Particular solutions in a convex pentagon

The vertices are A(0, 0), B(2, 0), C(3, 1), D(3, 3) and E(0, 1), anticlockwise. Enclose the lowest eigenvalues of the continuum −∇² with hard walls.

Bounds are rounded outwards (lower ones down, upper ones up), and the relative error ε is rounded up.

In polar coordinates about a corner, with θ = 0 on the next side and continuous across the polygon, write [ν] = J_ν(2.06r) sin νθ. If ν is a multiple of 180°/angle, this vanishes on both adjacent sides. The sum u of the terms below solves −∇²u = 2.06²u exactly, and is fitted to be small on the walls. Every fit starts from an accurate finite-element estimate of the level.

corner | angle | terms | r, θ at (1.6, 1) | value there
A | 90° | −2[2] − 0.21[4] | 1.887, 32.0° | −0.7463
B | 135° | 1.57[4/3] − 4.04[8/3] − 2.68[4] + 2.34[16/3] | 1.077, 66.8° | 0.9497
C | 135° | 0.59[4/3] + 1.81[8/3] + 2.78[4] − 0.42[16/3] | 1.400, 90.0° | −0.3314
D | 56.31° | 6.52[3.197] | 2.441, 21.3° | 2.3478
E | 123.69° | −0.08[1.455] + 3.17[2.911] + 0.05[4.366] − 3.56[5.821] | 1.600, 90.0° | −1.2225

side | u at its midpoint, corner by corner | proved bound on its size along the side
AB | 0.483 − 1.264 + 0.756 = −0.025 | 0.026
BC | −0.030 + 1.364 − 1.324 = 0.010 | 0.028
CD | 0.444 − 1.778 + 1.325 = −0.009 | 0.028
DE | 0.0542 − 0.1456 + 0.0846 = −0.0068 | 0.017
EA | 0.076 + 0.548 − 0.614 = 0.010 | 0.022

On the disc of radius 0.85 about (1.6, 1), the angular mean of u is 0.997 J₀(2.06r), whose square integrates to 0.997²π×0.85²(J₀² + J₁²), with J₀ = 0.368 and J₁ = 0.580 at the rim. So ‖u‖ ≥ 1.03. Then ε = (wall maximum)√area/‖u‖ ≤ 0.028√5.5/1.03 ≤ 0.064, and Moler–Payne puts a level between 2.06²/(1 ± ε), in [3.98, 4.54]. It is λ₁, since finite elements prove λ₂ ≥ 7.63. Longer sums, with the wavenumber refitted, give:

terms | relative error ε | lower | upper | time
16 | 0.023 | 4.14 | 4.35 | 0.2 s
24 | 0.00085 | 4.2446 | 4.2519 | 0.2 s
32 | 2.8×10⁻⁵ | 4.24812 | 4.24836 | 0.3 s
40 | 2.1×10⁻⁶ | 4.248230 | 4.248249 | 0.3 s
48 | 5.7×10⁻⁸ | 4.24823942 | 4.24823992 | 0.3 s

With one corner left out and all 32 terms placed at the others, ε is 0.030 without B (ν = 4/3), 0.020 without C (ν = 4/3), 0.0092 without E (ν = 1.455), 0.00018 without A (ν = 2) and 5.5×10⁻⁵ without D (ν = 3.197).

Higher levels are enclosed in the same way, and numbered by finite-element bounds on their neighbours.

level | the one before ≤ | the next ≥ | ε, 48 terms | enclosure
2 | 4.25 | 11.6 | 4.8×10⁻⁷ | 7.6996537 to 7.6996612
3 | 7.70 | 13.9 | 1.7×10⁻⁶ | 11.765495 to 11.765536
4 | 11.8 | 16.4 | 2.9×10⁻⁶ | 14.178164 to 14.178247